A quantum dot of ten unit cubes in two layers

Layer 1:
· A · ·
B C · ·
D E · ·

Layer 2:
· · F G
· H I ·
J · · ·

Layers are stacked along z, with x to the right and y up the page. Bound the lowest eigenvalue λ of the continuum −∇² in the union of A to J, with ψ = 0 on its surface. How much does λ rise when one cube is removed?

Bounds, including those on each rise, are rounded outwards (lower ones down, upper ones up). Gaps and rises come from the printed bounds.

Enlarging the dot lowers λ, so the enclosing 4×3×2 box gives λ ≥ π²(1/16 + 1/9 + 1/4) ≥ 4.180. The ball of the same volume 10, with a radius just under 1.3366, lies lower too (Faber–Krahn), so λ ≥ π²/1.3366² ≥ 5.524. Along a wall-to-wall chord of length ℓ, the kinetic energy is at least π²/ℓ² per unit probability. Summed over the axis-parallel chords through a point, 1/ℓ² is 1/9 + 1/4 + 1/4 = 11/18 in C; 1/4 + 1/4 + 1/4 = 3/4 in D; 1/9 + 1/4 + 1 = 49/36 in E; 1/4 + 1/4 + 1 = 3/2 in B, F, H and I; 1/9 + 1 + 1 = 19/9 in A; 1/4 + 1 + 1 = 9/4 in G and J. So λ ≥ 11π²/18 ≥ 6.031.

A plane section, which costs at least its own lowest level (certified separately), can replace two of the chords. Each cube then pays for its section and for the chord normal to it.

normal | sections and their lower bounds | a cheapest cube | λ ≥
x | ACEH 8.10; BDJ 9.58; FI 12.33; G 19.73 | C: 8.10 + π²/4 | 10.56
y | BCHI 8.58; DEJ 9.58; FG 12.33; A 19.73 | C: 8.58 + π²/9 | 9.67
z | ABCDE 4.69; FGHI 8.58; J 19.73 | C: 4.69 + π²/4 | 7.15

The inscribed 2×2×1 box BCDE gives λ ≤ 3π²/2 ≤ 14.81. A better trial state mixes the normalized ground states of four boxes, each extended by zero: u₁ on BCDE (2×2×1, level 14.81), u₂ on ACE (1×3×1, level 20.84), u₃ on CH (1×1×2, level 22.21) and u₄ on DJ (1×1×2, level 22.21). Where they overlap, (∫uᵢuⱼ, ∫∇uᵢ·∇uⱼ) is (0.486, 6.54) for u₁u₂; (0.216, 1.61) for u₁u₃ and u₁u₄; (0.429, 5.78) for u₂u₃. These are rounded to the safe side, and ψ = 10u₁ + u₂ + 2u₃ + 2u₄ has ∫ψ² ≥ 137.716 and ∫|∇ψ|² ≤ 1962.24, so λ ≤ 14.25.

Hersch's method gives each shared face its own number p, and adds p∫ψ² over that face to the energy on one side and −p∫ψ² on the other, which changes nothing in total. Each cube then separates into intervals with these Robin coefficients at their ends (∞ at walls), and λ is at least the lowest cube's level. The table gives each interval's two coefficients and its ground state, with rounded constants and coordinates measured within the cube, and adds up the exact levels, each rounded down.

cube | x ends: ground state | y | z | level ≥
A | (∞, ∞): sin(πx) | (−2.8, ∞): sinh(2.78(1−y)) | (∞, ∞): sin(πz) | 9.86 − 7.72 + 9.86 = 12.00
B | (∞, −1.1): sinh(0.553x) | (−0.1, ∞): sin(1.50(1−y)) | (∞, ∞): sin(πz) | −0.31 + 2.26 + 9.86 = 11.81
C | (1.1, ∞): sin(2.06(1−x)) | (0.9, 2.8): sin(1.58(1−y) + 0.51) | (∞, 1.9): sin(2.27z) | 4.24 + 2.48 + 5.14 = 11.86
D | (∞, 0.4): sin(1.79x) | (∞, 0.1): sin(1.63y) | (∞, 2.8): sin(2.43z) | 3.20 + 2.66 + 5.89 = 11.75
E | (−0.4, ∞): sin(1.26(1−x)) | (∞, −0.9): sin(0.542y) | (∞, ∞): sin(πz) | 1.59 + 0.29 + 9.86 = 11.74
F | (∞, 2.8): sin(2.43x) | (−2, ∞): sinh(1.92(1−y)) | (∞, ∞): sin(πz) | 5.89 − 3.67 + 9.86 = 12.08
G | (−2.8, ∞): sinh(2.78(1−x)) | (∞, ∞): sin(πy) | (∞, ∞): sin(πz) | −7.72 + 9.86 + 9.86 = 12.00
H | (∞, 1.9): sin(2.27x) | (∞, ∞): sin(πy) | (−1.9, ∞): sinh(1.80(1−z)) | 5.14 + 9.86 − 3.24 = 11.76
I | (−1.9, ∞): sinh(1.80(1−x)) | (∞, 2): sin(2.29y) | (∞, ∞): sin(πz) | −3.24 + 5.23 + 9.86 = 11.85
J | (∞, ∞): sin(πx) | (∞, ∞): sin(πy) | (−2.8, ∞): sinh(2.78(1−z)) | 9.86 + 9.86 − 7.72 = 12.00

Hence λ ≥ 11.74, set by E, which beats the planes' 10.56. Subdividing tightens this. Each row below uses the optimal p on its grid for the lower bound, and Rayleigh–Ritz with piecewise triquadratic functions for the upper one. Graded parts grow as 1:3:5 from both ends.

parts per side | numbers p | functions | lower | upper | gap/upper | time
1 | 10 | 21 | 11.83 | 13.58 | 13% | 10 ms
2 equal | 160 | 363 | 12.32 | 13.33 | 7.6% | 30 ms
4 equal | 1600 | 3927 | 12.73 | 13.21 | 3.6% | 0.3 s
4 graded | 1600 | 3927 | 12.86 | 13.18 | 2.4% | 0.3 s
6 graded | 5760 | 14531 | 12.99 | 13.16 | 1.3% | 1.8 s

Removing a cube can only raise λ. The same method encloses the new level, here for seven of the cubes, favouring the well-occupied ones, beside the (uncertified) probability that each held before. Rises are measured from [12.99, 13.16].

removed | probability | lower | upper | rise
A | 1.3% | 13.25 | 13.52 | 0.68% to 4.1%
B | 19% | 16.48 | 16.92 | 25% to 31%
C, which cuts off A and BDEJ | 37% | 16.76 | 17.14 | 27% to 32%
D, which cuts off J | 21% | 14.93 | 15.40 | 13% to 19%
E | 17% | 15.85 | 16.35 | 20% to 26%
G | <0.1% | 12.86 | 13.18 | at most 1.5%
I, which cuts off FG | 0.2% | 12.94 | 13.23 | at most 1.9%